A ladder of bounds on the lowest ¹A′, ³A′ and ³A″ levels of LiHeH⁴⁺ (triangle with sides R and 3R/2 at 90°, R = 1.25 bohr)

Two electrons move in the continuum around fixed nuclei: H is a distance R from He and Li is 3R/2 from it, at an angle of 90°, where R = 1.25. In atomic units Ĥ = h₁ + h₂ + 1/r₁₂, with h = −∇²/2 − 1/r_H − 2/r_He − 3/r_Li. Energies omit the nuclear repulsion, 2/1.25 + 6/1.875 + 3/2.2535 ≈ 6.131. The point group is Cs, with H at (1.40, 0, 0), He at (0.47, −0.84, 0) and Li at (−0.78, 0.56, 0). In each of the sectors ¹A′ (totally symmetric), ³A′ and ³A″ (transforming like z), the levels are E₀ ≤ E₁ ≤ …, with each multiplet counted once. Enclose E₀.

Bounds are rounded outwards (lower ones and ρ down, upper ones up). Percentage gaps come from the printed numbers.

The simplest bound unites the centres. With the hydrogen-like g_A = −∇²/2 − 6/r_A, h = (1/6)g_H + (1/3)g_He + (1/2)g_Li, so dropping the repulsion and filling each g's shells gives at least −36 for singlets (1s²) and −22.5 for triplets (1s 2s). The states of h below −0.93 are counted by the eigenvalues above 1 of its Birman–Schwinger kernel. Expanding that in 1950 Sturmians, with a bound on the rest, shows that eigenvalue number 28 is at most 0.97, so there are only 27: 18×a′ + 9×a″. Gaussian orbitals |i⟩ approximate those, and 6×a′ + 2×a″ more allow for correlation. Bounds on their residuals prove h ≥ Σ eᵢ|i⟩⟨i| − 0.93(1 − P), where P projects on all 35. These are the main ones used below, with their radius about the centre of charge, their mean inverse distance from each kind of centre (which shows where they sit) and their e:

orbital | √⟨r²⟩ | ⟨1/r_H⟩ | ⟨1/r_He⟩ | ⟨1/r_Li⟩ | e
1a′ | 1.08 | 0.46 | 0.56 | 2.96 | −6.036
2a′ | 1.17 | 0.88 | 1.97 | 0.64 | −4.424
3a′ | 1.56 | 1.02 | 0.82 | 0.61 | −2.852
1a″ | 1.60 | 0.52 | 0.63 | 0.75 | −2.608
4a′ | 1.5 | 0.65 | 0.86 | 0.87 | −2.454
5a′ | 2.0 | 0.62 | 0.60 | 0.72 | −2.242
2a″ | 2.0 | 0.53 | 0.61 | 0.60 | −1.929
3a″ | 2.4 | 0.46 | 0.47 | 0.46 | −1.610
4a″ | 3.2 | 0.34 | 0.38 | 0.41 | −1.385

¹A′ has 24·25/2 (a′⊗a′) + 11·12/2 (a″⊗a″) = 366 configurations. ³A′ has 24·23/2 (a′⊗a′) + 11·10/2 (a″⊗a″) = 331 configurations. ³A″ has 24·11 (a′⊗a″) = 264 configurations. Without repulsion a configuration has its bare energy, the sum of its e. A state with an electron outside P is only known to lie above −6.036 − 0.93 = −6.966, a ceiling on every bound from these orbitals. Bazley's projection restores part of the repulsion: by Cauchy–Schwarz, 1/r₁₂ is at least the operator that is (Q r₁₂ Q)⁻¹ on a set Q of configurations and 0 elsewhere, so that replacement lowers every level.

Alone in Q, a configuration is lifted by 1/⟨r₁₂⟩, which is less than its true ⟨1/r₁₂⟩, while the others stay at their bare energies. The lowest few are:

sector | configuration | bare | ⟨r₁₂⟩ | bare + 1/⟨r₁₂⟩ | ⟨1/r₁₂⟩
¹A′ | (1a′)² | −6.036 − 6.036 = −12.072 | 0.7501 | −10.74 | 1.84
¹A′ | 1a′ 2a′ | −6.036 − 4.424 = −10.460 | 1.851 | −9.92 | 0.659
¹A′ | 1a′ 3a′ | −6.036 − 2.852 = −8.888 | 1.939 | −8.37 | 0.633
¹A′ | (2a′)² | −4.424 − 4.424 = −8.848 | 1.096 | −7.94 | 1.25
³A′ | 1a′ 2a′ | −6.036 − 4.424 = −10.460 | 1.923 | −9.94 | 0.570
³A′ | 1a′ 3a′ | −6.036 − 2.852 = −8.888 | 1.989 | −8.39 | 0.581
³A′ | 1a′ 4a′ | −6.036 − 2.454 = −8.490 | 1.807 | −7.94 | 0.694
³A′ | 1a′ 5a′ | −6.036 − 2.242 = −8.278 | 1.963 | −7.77 | 0.630
³A″ | 1a′ 1a″ | −6.036 − 2.608 = −8.644 | 1.742 | −8.07 | 0.682
³A″ | 1a′ 2a″ | −6.036 − 1.929 = −7.965 | 2.205 | −7.51 | 0.560
³A″ | 1a′ 3a″ | −6.036 − 1.610 = −7.646 | 2.507 | −7.25 | 0.456
³A″ | 1a′ 4a″ | −6.036 − 1.385 = −7.421 | 3.115 | −7.10 | 0.394

With Q made of all configurations of the lowest orbitals (30 s in all), each sector's first two levels are bounded as follows:

orbitals | size of Q in ¹A′ | E₀ ≥ | E₁ ≥ | size of Q in ³A′ | E₀ ≥ | E₁ ≥ | size of Q in ³A″ | E₀ ≥ | E₁ ≥
1 | 1 | −10.739 | −10.460 | 0 | −10.460 | −8.888 | 0 | −8.644 | −7.965
2 | 3 | −10.728 | −9.882 | 1 | −9.941 | −8.888 | 0 | −8.644 | −7.965
3 | 6 | −10.727 | −9.882 | 3 | −9.940 | −8.490 | 0 | −8.644 | −7.965
4 | 7 | −10.726 | −9.882 | 3 | −9.940 | −8.490 | 3 | −8.070 | −7.965
6 | 16 | −10.705 | −9.854 | 10 | −9.924 | −8.380 | 5 | −8.069 | −7.965
9 | 31 | −10.683 | −9.849 | 22 | −9.919 | −8.376 | 14 | −8.060 | −7.646
13 | 55 | −10.682 | −9.848 | 42 | −9.919 | −8.368 | 36 | −8.049 | −7.473
27 | 216 | −10.668 | −9.841 | 189 | −9.916 | −8.365 | 162 | −8.046 | −7.456
31 | 286 | −10.649 | −9.830 | 255 | −9.911 | −8.359 | 210 | −8.038 | −7.456
35 | 366 | −10.560 | −9.811 | 331 | −9.906 | −8.355 | 264 | −8.029 | −7.438

For a normalized ψ of K symmetrized correlated Gaussians, λ = ⟨Ĥ⟩ is an upper bound and r = (Ĥ − λ)ψ is the residual. If λ < ρ ≤ E₁, then (Ĥ − E₀)(Ĥ − ρ) ≥ 0, which gives Temple's E₀ ≥ λ − ‖r‖²/(ρ − λ). Even with half its kinetic energy, h is certified to stay above −11.9. So with T the electrons' kinetic energy and any s > 0, Ĥ + c ≥ (T + s)/2 for c = 23.8 + s/2. Dividing the product by Ĥ + c discounts the residual's short wavelengths, and gives the weighted bound E₀ ≥ λ − μ(ρ + c)/(ρ − λ) for a certified μ ≥ 2⟨r|(T + s)⁻¹|r⟩. Both norms are rounded up far enough to cover the rounding of λ.

¹A′ has ρ = −9.811, s = 5 and c = 26.3:

K | λ | ‖r‖² | μ | Temple's bound | weighted bound | seconds
4 | −10.314 | 23.5 | 0.134 | −57.1 | −14.707 | 0.2
8 | −10.387 | 17.7 | 0.0796 | −41.2 | −12.666 | 0.4
16 | −10.428 | 8.67 | 0.0172 | −24.5 | −10.888 | 0.7
32 | −10.4360 | 5.02 | 0.00303 | −18.47 | −10.5160 | 1.6
64 | −10.4372 | 2.41 | 0.000404 | −14.29 | −10.4479 | 4.3
128 | −10.437407 | 0.881 | 3.69×10⁻⁵ | −11.85 | −10.438379 | 12
256 | −10.437419 | 0.339 | 5.38×10⁻⁶ | −10.979 | −10.437561 | 43

In the last row ρ − λ = 0.626419, so the weighted bound subtracts 5.38×10⁻⁶·16.489/0.626419 ≤ 0.000142.

³A′ has ρ = −8.355, s = 5 and c = 26.3:

K | λ | ‖r‖² | μ | Temple's bound | weighted bound | seconds
4 | −9.785 | 21.1 | 0.190 | −24.6 | −12.170 | 0.2
8 | −9.862 | 11.2 | 0.0551 | −17.30 | −10.519 | 0.4
16 | −9.889 | 8.43 | 0.0145 | −15.39 | −10.059 | 0.7
32 | −9.8963 | 3.36 | 0.00278 | −12.08 | −9.9287 | 1.7
64 | −9.89739 | 1.63 | 0.000331 | −10.96 | −9.90125 | 4.2
128 | −9.897523 | 0.640 | 3.74×10⁻⁵ | −10.313 | −9.897959 | 12
256 | −9.8975365 | 0.323 | 5.00×10⁻⁶ | −10.107 | −9.8975947 | 45

In the last row ρ − λ = 1.5425365, so the weighted bound subtracts 5.00×10⁻⁶·17.945/1.5425365 ≤ 0.0000582.

³A″ has ρ = −7.438, s = 5 and c = 26.3:

K | λ | ‖r‖² | μ | Temple's bound | weighted bound | seconds
4 | −7.931 | 16.2 | 0.102 | −40.8 | −11.834 | 0.2
8 | −7.989 | 10.2 | 0.0392 | −26.6 | −9.331 | 0.5
16 | −8.009 | 5.80 | 0.0101 | −18.2 | −8.343 | 1.2
32 | −8.0140 | 2.80 | 0.00228 | −12.88 | −8.0887 | 2.8
64 | −8.0149 | 1.29 | 0.000432 | −10.26 | −8.0291 | 6.5
128 | −8.01512 | 0.587 | 9.41×10⁻⁵ | −9.04 | −8.01820 | 20
256 | −8.015154 | 0.536 | 2.85×10⁻⁵ | −8.944 | −8.016086 | 66

In the last row ρ − λ = 0.577154, so the weighted bound subtracts 2.85×10⁻⁵·18.862/0.577154 ≤ 0.000932.

Here are the lower bounds together. In brackets is each one's gap to the best upper bound, relative to the ionization energy (the ion's ground energy, from a separate trial function, less this level's upper bound: −6.033 + 10.437 = 4.404 for ¹A′, −6.033 + 9.897 = 3.864 for ³A′, −6.033 + 8.015 = 1.982 for ³A″).

method | ¹A′ | ³A′ | ³A″
united centres | −36 (580%) | −22.5 (326%) | −22.5 (731%)
bare | −12.072 (37%) | −10.460 (15%) | −8.644 (32%)
Bazley, one configuration | −10.739 (6.8%) | −9.941 (1.1%) | −8.070 (2.8%)
Bazley, 35 orbitals | −10.560 (2.8%) | −9.906 (0.22%) | −8.029 (0.70%)
Temple | −10.979 (12%) | −10.107 (5.4%) | −8.944 (47%)
weighted | −10.437561 (0.0032%) | −9.8975947 (0.0015%) | −8.016086 (0.047%)
E₀ ∈ | [−10.437561, −10.437419] | [−9.8975947, −9.8975365] | [−8.016086, −8.015154]

³A′ − ¹A′ is in [0.5398243, 0.5400245], and the first row whose bound on ³A′ proves that order is "Bazley, one configuration". ³A″ − ¹A′ is in [2.421333, 2.422407], and the first row whose bound on ³A″ proves that order is "bare". Adding at least 6.131 for the centres puts ¹A′ above −4.307, at least 2.915 above separated ground-state Li⁺ + He²⁺ + H⁺ (at most −(3 − 5/16)² ≤ −7.222, by a screened 1s² trial function). Adding at least 6.131 for the centres puts ³A′ above −3.767, at least 2.733 above separated ground-state Li²⁺ + He⁺ + H⁺ (−9/2 − 2 = −6.5). The lowest triplet is ³A′, as the same methods give ³A″ ≥ −8.016086. The last trial functions have these means, which are not bounds (Σ runs over the electrons, and equivalent centres are averaged):

state | kinetic energy | r₁₂ | 1/r₁₂ | Σ1/r_H | Σ1/r_He | Σ1/r_Li
¹A′ | 6.772 | 1.06 | 1.356 | 0.998 | 1.370 | 4.942
³A′ | 6.690 | 1.98 | 0.547 | 1.348 | 2.540 | 3.569
³A″ | 5.482 | 2.04 | 0.571 | 1.009 | 1.216 | 3.542